A particle in a convex pentagon

The vertices are A(0, 0), B(3, 0), C(3, 3), D(1, 3) and E(0, 2). Bound the lowest eigenvalue λ of the continuum −∇² with hard walls.

Bounds are rounded outwards (lower ones down, upper ones up), and mean energies are rounded up. Gaps and errors come from the printed bounds.

Each side has a linear function d that vanishes on it, and a point's distance from it is d/|∇d|.

side | function | length | value at (3/2, 3/2) | length/distance
AB | d₁ = y | 3 | 3/2 | 2
BC | d₂ = 3 − x | 3 | 3/2 | 2
CD | d₃ = 3 − y | 2 | 3/2 | 4/3
DE | d₄ = x + 2 − y | √2 | 2 | 1
EA | d₅ = x | 2 | 3/2 | 4/3

The area is S = 8.5, the perimeter P = 11.414, and the last column adds up to Q = 7.6667. As d₁ + d₂ + d₄ = 5, the inradius is R ≤ 5/(1 + 1 + √2) ≤ 1.465. With j = 2.4048255… the first zero of J₀, the classical inequalities for convex regions give:

name | inequality | bound
Hersch | λ ≥ (π/2R)² | 1.149
Makai | λ ≥ (πP/4S)² | 1.112
Faber–Krahn | λ ≥ πj²/S | 2.137
Pólya–Szegő | λ ≤ j²Q/2S | 2.609
Pólya | λ ≤ (πP/2S)² | 4.450

Next, |∇ψ|² = (∂yψ)² + (∂xψ)². The longest chords in these directions are 3×(0, 1) (between D and (1, 0)) and 3×(1, 0) (between E and (3, 2)). On a chord t×v, the squared derivative along v costs at least π²/t², so λ ≥ π²(1/9 + 1/9) ≥ 2.193.

Barta's bound is the infimum of −∇²φ/φ for a positive φ. With φ = d₁ d₂ d₃^0.9 d₄^0.1 d₅^0.9 that ratio is

0.09/d₃² + 0.18/d₄² + 0.09/d₅² + 1.8/(d₁d₃) + 0.2/(d₁d₄) + 0.2/(d₂d₄) + 1.8/(d₂d₅) − 0.18/(d₃d₄) − 0.18/(d₄d₅).

Exact Bernstein coefficients on 9 triangles show it to be at least 1.73. At (1.5, 1.5), where d = (1.5, 1.5, 1.5, 2, 1.5), it is 1.738. This bound is below Faber–Krahn's.

Crouzeix–Raviart elements prove λ₂ ≥ 5.43, so Temple's bound is mean − variance/(5.43 − mean). The trial states are d₁d₂d₃d₄d₅ times a polynomial. The mean energy and variance below belong to the polynomial that is best for Temple, and Rayleigh's upper bound has its own.

degree | terms | mean | variance | Temple | Rayleigh | gap/Rayleigh | time
0 | 1 | 2.713 | 3.126 | 1.562 | 2.713 | 42% | 8 ms
1 | 3 | 2.402 | 1.11 | 2.035 | 2.381 | 15% | 10 ms
2 | 6 | 2.494 | 1.11 | 2.115 | 2.323 | 9.0% | 10 ms
4 | 15 | 2.590 | 1.15 | 2.185 | 2.297 | 4.9% | 20 ms
6 | 28 | 2.504 | 0.870 | 2.206 | 2.292 | 3.8% | 30 ms
8 | 45 | 2.4509 | 0.691 | 2.218 | 2.2899 | 3.1% | 50 ms

Lehmann–Goerisch with 331 quintic finite-element functions gives 2.288774 ≤ λ ≤ 2.288780. Measured from the latter, Temple's error at degree 8 is about 63 times Rayleigh's. At E, with 135.0°, ψ grows as r^1.33, but these polynomials as r².